Zero-point energy of ³⁵Cl¹⁶O from local energies

The ²Π state of ³⁵Cl¹⁶O, not rotating and with electron spin ignored, is modelled in cm⁻¹ on the whole line by

H = −6.774 d²/dx² + V, V = 26150y² + 800y³ + 1500y⁴, y = 1 − e⁻ˣ < 1.

Here x = 2.1(r − 1.583) for a bond length r in Å, and the reduced mass 10.975 u gives the kinetic coefficient K = 6.774. V was fitted to CCSD(T)/def2-TZVPP energies from 1.37 to 1.93 Å (rms error 3 cm⁻¹ about its unrounded minimum) and made to keep a single well outside that range; the rounded numbers define H.

Enclose the lowest eigenvalue E₀, and test the spectroscopic formulas for ³⁵Cl¹⁶O against it. All claims are about this model, not about experiment.

Bounds, including any figure marked "at least", are rounded outwards (lower ones down, upper ones up). Slacks and percentages come from the printed numbers.

Expanding, V = 26150(x² − 0.9694x³ + 0.5948x⁴ + …). Perturbation theory then gives levels Y₀₀ + ωₑ(v + ½) − ωₑxₑ(v + ½)², with ωₑ = 2√(6.774·26150) = 841.76030, ωₑxₑ = 5.89219 and Dunham's constant Y₀₀ = 0.11842.

A Morse curve D(y − η)² has levels (2v + 1)√(KD)(1 − η) − K(v + ½)². With D = 26073 and η = −0.00016, V minus that curve is about −0.0006675 − 8.343y + 77y² + 800y³ + 1500y⁴, which is at least −0.17 (lowest at y = 0.034). So

E₀ ≥ √(6.774·26073)·1.00016 − 6.774/4 − 0.17 ≥ 418.4.

For A = d/dx + W(y), H = K A†A + U with U = V − KW² + K(1 − y)dW/dy, so E₀ ≥ min U. A linear W repeats the Morse comparison. A term wy² in W would cancel the 800y³ at w ≈ 0.950, and keeps U bounded below for |w| < √(1500/6.774) = 14.9. Take

W = −0.48473 + 62.15y + 0.95y²,
U ≈ 419.412 + 0.01313y − 22.04y² + 0.09221y³ + 1494y⁴.

U has minima 419.330 at y = −0.086 and 419.332 at y = 0.086, so E₀ ≥ 419.33. That removes 83% of the Morse bound's slack. It is still 0.19 under the best upper bound below, 419.523797. In an uncertified grid solution the discarded K⟨A†A⟩ accounts for 0.00027 cm⁻¹, and the rest is the mean of U above the bound.

From above, take φ = exp(−61.72x − 62.2e⁻ˣ). Integrating by parts, 124.4⟨yⁿ⁺¹⟩ = (0.96 − n)⟨yⁿ⟩ + n⟨yⁿ⁻¹⟩, so ⟨y⟩ = 0.007717, ⟨y²⟩ = 0.00803610385, ⟨y³⟩ = 5.6885×10⁻⁵ and ⟨y⁴⟩ = 0.000192864. The kinetic energy is 6.774·61.72/2, and

E₀ ≤ ⟨H⟩ ≈ 209.045640 + 210.144116 + 0.045508 + 0.289296, at most 419.52456.

The local energy Hφ/φ ≈ 419.78 − 16.85y − 57.52y² + 800y³ + 1500y⁴ has variance σ² = 1.7890. Also V ≥ 26100(y + 0.0004)² − 1, which puts E₁ above 1245. Temple's inequality, E₀ ≥ ⟨H⟩ − σ²/(E₁ − ⟨H⟩), then lowers ⟨H⟩ by 1.7890/(1245 − 419.52456) ≈ 0.002167, to E₀ ≥ 419.52239.

Now multiply φ by a polynomial F(y). Any positive ψ gives Barta's bound E₀ ≥ min Hψ/ψ, which is the factorization with W = −ψ′/ψ; a linear program chooses F for it. Temple's bound uses the F of lowest energy (Ritz's). Each slack is the distance below 419.523797, relative to the anharmonic shift |E₀ − ωₑ/2| = 1.36.

degree ≤ | Barta | slack | Temple | slack | Ritz (upper) | time
0 | 404.0 | 1140% | 419.52239 | 0.10% | 419.52456 | 200 ms
2 | 418.70 | 61% | 419.5224 | 0.10% | 419.52454 | 400 ms
4 | 419.23 | 22% | 419.523778 | 0.0014% | 419.523801 | 400 ms
6 | 419.511 | 0.94% | 419.523796 | 7.4×10⁻⁵% | 419.523797 | 600 ms
8 | 419.52316 | 0.047% | 419.523796 | 7.4×10⁻⁵% | 419.523797 | 1.3 s

Barta's certificate for degree ≤ 6 is F = 1 + 0.00523y + 0.02002y² − 0.2948y³ − 0.669y⁴ − 0.43y⁵ + 0.37y⁶. Its local energy dips to 419.5118 at y = −0.186, 419.5113 at y = −0.021 and 419.5113 at y = 0.129, while φ has an rms width of 0.089 in y. Sturm's theorem shows that neither F nor (H − 419.511)(Fφ)/φ has a root with y ≤ 1.

Barta's bound passes Temple's for φ alone at degree 8. For ³⁵Cl¹⁶O the best enclosure is 419.523796 ≤ E₀ ≤ 419.523797 cm⁻¹. Hence ωₑ/2 = 420.88 is too high by at least 1.3, ωₑ/2 − ωₑxₑ/4 = 419.407 is too low by at least 0.11 and ωₑ/2 − ωₑxₑ/4 + Y₀₀ = 419.52552 is too high by at least 0.0017.

Gaps and ratios use the printed bounds unless stated. Intermediate decimals and uncertified values are each rounded from full precision. The final lower bound is the table's at degree 6, and the worked certificates are lower rungs.